Weighted clusters for the spin-1/2 XXZ model on the Shastry–Sutherland lattice with centred triangles, J = (1, 1, 1, 1), Δ = 0.5

Spins 1/2 sit on the infinite Shastry–Sutherland lattice with centred triangles. Its 2D cell has eight sites (A1 to A4, B1 to B4), and A2(0,−1) is A2 shifted by (0,−1) cells. Each cell's 22 bonds form four symmetry classes:
class 1, J₁ = 1: A1–A2, A1–A2(0,−1), A1–A3, A1–A3(1,0), A2–A4, A2–A4(1,0), A3–A4, A3–A4(0,−1) (making a connected net)
class 2, J₂ = 1: A1–A4, A2–A3(1,1) (making dimers)
class 3, J₃ = 1: A1–B3, A2–B1, A3–B2, A4–B4 (spokes, making dimers)
class 4, J₄ = 1: A1–B1, A1–B2, A2–B3(0,1), A2–B4(1,0), A3–B3(−1,0), A3–B4(0,−1), A4–B1, A4–B2 (spokes, making squares)
H = Σ J (SˣᵢSˣⱼ + SʸᵢSʸⱼ + Δ SᶻᵢSᶻⱼ) counts each bond once, with Δ = 0.5 and ħ = 1. Bound the ground-state energy per site, e.

Bounds are rounded outwards (lower ones down, upper ones up). Gaps and percentages come from the printed numbers.

Let t₁, t₂, t₃, t₄ be the means of ⟨SˣSˣ + SʸSʸ⟩ over each class and z₁, z₂, z₃, z₄ those of ⟨SᶻSᶻ⟩ over each class. Then e = t₁ + 0.25 t₂ + 0.5 t₃ + t₄ + 0.5 z₁ + 0.125 z₂ + 0.25 z₃ + 0.5 z₄. One bond splits by its total Sᶻ, with levels −0.625, 0.375, 0.125. Term by term, e ≥ −(11/4) × 0.625 > −1.7188.

Any state bounds e from above. These repeat a unit along the given cell vectors, perhaps with commuting or disjoint gates on top, so that interval arithmetic can evaluate them on the infinite lattice.
optimized unit | repeated by | e ≤
eight unentangled spins | (1,0) (0,1) | −0.3125 + 10⁻⁶
eight spins with 22 commuting gates exp(−iθSᶻSᶻ), one a bond, in local axes | (1,0) (0,1) | −0.4032
one 16-site cluster | (1,1) (1,−1) | −0.4000
one 16-site cluster joined by three 4-site gates | (1,1) (1,−1) | −0.4160

For Anderson's cluster bound, spread one cell's total couplings, 8 for t₁, 2 for t₂, 4 for t₃, 8 for t₄, 4 for z₁, 1 for z₂, 2 for z₃ and 4 for z₄, over the matching terms in a cluster, to make an operator W. Averaged over its symmetry copies, ⟨W⟩ = 8e in the ground state, so e ≥ λ/8 for its lowest eigenvalue λ. The weights can be tuned, and other terms added with weights that cancel over equivalent places, since neither changes that average. These are six of 50 clusters tried with tuned weights, each the best trade-off of bound and simplicity in its size range, except V, picked as a weaker contrast:
I, a class-2 bond with four of its ten neighbours: A1, A4, B1, B2, A2, A3
II, a triangle with five of its eleven neighbours: A1, A2, B1, A4, B2, A3, B3, A3(1,0)
III, A1 with its eight neighbours and one further site: A1, B3, A4, A2(0,−1), A3(1,0), B4(1,−1), B1, B2, A2, A3
IV, A1 with its eight neighbours and three further sites: A1, B3, A4, A2(0,−1), A3(1,0), B4(1,−1), B1, B2, A2, A3, A2(−1,0), A3(0,1)
V, a class-2 bond with its ten neighbours: A1, A4, B1, B2, A2, A3, B3, B4, A2(−1,0), A2(0,−1), A3(1,0), A3(0,1)
VI, a class-2 bond with its ten neighbours and two further sites: A1, A4, B1, B2, A2, A3, B3, B4, A2(−1,0), A2(0,−1), A3(1,0), A3(0,1), B3(−1,1), B4(1,−1)

The table has certified lower bounds on e, with the number of free weights in brackets. The gap is from a row's best bound to the best trial state's energy, relative to that energy's magnitude, 0.4160.
cluster | sites | bonds by class | equal weights | tuned weights | added pair terms | added four-site terms | gap | seconds
I | 6 | 4+1+2+4 | −0.4879 | none free | none free | none free | 17% | 0.1
II | 8 | 5+1+3+5 | −0.5219 | −0.4643 (20) | −0.4643 (26) | not run | 12% | 0.3
III | 10 | 6+2+3+8 | −0.4974 | −0.4454 (14) | −0.4444 (18) | not run | 6.8% | 1
IV | 12 | 8+3+3+8 | −0.5196 | −0.4436 (18) | −0.4426 (32) | not run | 6.4% | 5
V | 12 | 8+3+4+8 | −0.4920 | −0.4465 (8) | none free | not run | 7.3% | 2
VI | 14 | 8+3+4+12 | −0.5030 | −0.4419 (10) | −0.4415 (14) | not run | 6.1% | 9
On VI, tuned weights close 70% of the gap from −0.5030 and added pair terms 0.46%. The 10 sites of III beat the 12 of V by 0.0021.

Number the sites of VI from 1 to 14. Each row's terms share its weight evenly.
for | terms | equal weight | mean in a ground state of that W | tuned weight
t₁ | 1–5, 1–6, 2–5, 2–6 | 4 | −0.044 | 4.234
t₁ | 1–10, 1–11, 2–9, 2–12 | 4 | −0.301 | 3.766
t₂ | 1–2 | 2/3 | −0.178 | 0.941
t₂ | 9–12, 10–11 | 4/3 | 0.189 | 1.059
t₃ | 1–7, 2–8 | 2 | 0.146 | 1.096
t₃ | 3–5, 4–6 | 2 | −0.490 | 2.904
t₄ | 1–3, 1–4, 2–3, 2–4 | 8/3 | 0.040 | 6.283
t₄ | 7–10, 7–11, 8–9, 8–12 | 8/3 | −0.249 | 1.439
t₄ | 9–13, 10–14, 11–14, 12–13 | 8/3 | −0.299 | 0.278
z₁ | 1–5, 1–6, 2–5, 2–6 | 2 | −0.018 | 2.279
z₁ | 1–10, 1–11, 2–9, 2–12 | 2 | −0.129 | 1.721
z₂ | 1–2 | 1/3 | −0.065 | 0.454
z₂ | 9–12, 10–11 | 2/3 | 0.061 | 0.546
z₃ | 1–7, 2–8 | 1 | 0.049 | 1.023
z₃ | 3–5, 4–6 | 1 | −0.244 | 0.977
z₄ | 1–3, 1–4, 2–3, 2–4 | 4/3 | 0.015 | 3.185
z₄ | 7–10, 7–11, 8–9, 8–12 | 4/3 | −0.098 | −0.055
z₄ | 9–13, 10–14, 11–14, 12–13 | 4/3 | −0.117 | 0.87
Equal weights let t₄ be −0.299 on 9–13 but 0.040 on the equivalent 1–3. Tuning gives these two terms the weights 0.070 and 1.6, and both means become −0.277 in a mixture of the tuned W's lowest states. For total Sᶻ = 0, 1, 2, 3, 4, W's lowest levels are −3.5355, −3.5355, −3.5228, −3.4770, −3.2089, and no other sector goes below the least of them. With these rounded weights, interval Cholesky factorization proves W ≥ −3.5355, so e ≥ −0.4420. The table's −0.4419 comes from a separate certificate, with the weights tuned to seven decimals.

The best lower bound is the table's entry for VI with added pair terms, whose certificate isn't printed. So −0.4415 ≤ e ≤ −0.4160, which is 0.1035 to 0.1290 below the unentangled state's −0.3125. Diagonalizing 16 sites with periods (1,1) (1,−1) gives an uncertified −0.4297.
uncertified mean | optimum of cluster VI | best trial state | difference × coefficient in e
t₁ | −0.2132 | −0.1921 | 0.0211
t₂ | 0.1678 | 0.2000 | 0.0081
t₃ | 0.1350 | 0.1573 | 0.0112
t₄ | −0.2784 | −0.2981 | −0.0197
z₁ | −0.0410 | −0.0336 | 0.0037
z₂ | 0.0253 | 0.0333 | 0.0010
z₃ | −0.0014 | 0.0118 | 0.0033
z₄ | −0.0830 | −0.0895 | −0.0033
The last column adds up to 0.0254, which differs from cluster VI's gap of 0.0255 owing to rounding.

Retuning cluster IV, without added terms, at other values of Δ gives these bounds, beside some of its uncertified means:
Δ | e ≥ | z₁ | z₂ | z₃ | z₄
−0.1 | −0.3823 | −0.04 | 0.02 | 0.03 | −0.06
0.1 | −0.4001 | −0.04 | 0.02 | 0.02 | −0.07
0.3 | −0.4204 | −0.04 | 0.02 | 0.01 | −0.08
0.7 | −0.4695 | −0.05 | 0.02 | −0.01 | −0.09
0.9 | −0.4989 | −0.05 | 0.03 | −0.01 | −0.10
1.3 | −0.5733 | −0.12 | 0.09 | 0.08 | −0.15
Used as a trial state at another Δ, the original ground state has energy e + (z₁ + 0.25 z₂ + 0.5 z₃ + z₄)(Δ − 0.5), which can't be below that row's bound. Since e ≤ −0.4160, Δ = 1.3 gives z₁ + 0.25 z₂ + 0.5 z₃ + z₄ ≥ (−0.5733 + 0.4160)/0.8 ≥ −0.197 and Δ = −0.1 gives z₁ + 0.25 z₂ + 0.5 z₃ + z₄ ≤ (−0.3823 + 0.4160)/(−0.6) ≤ −0.056.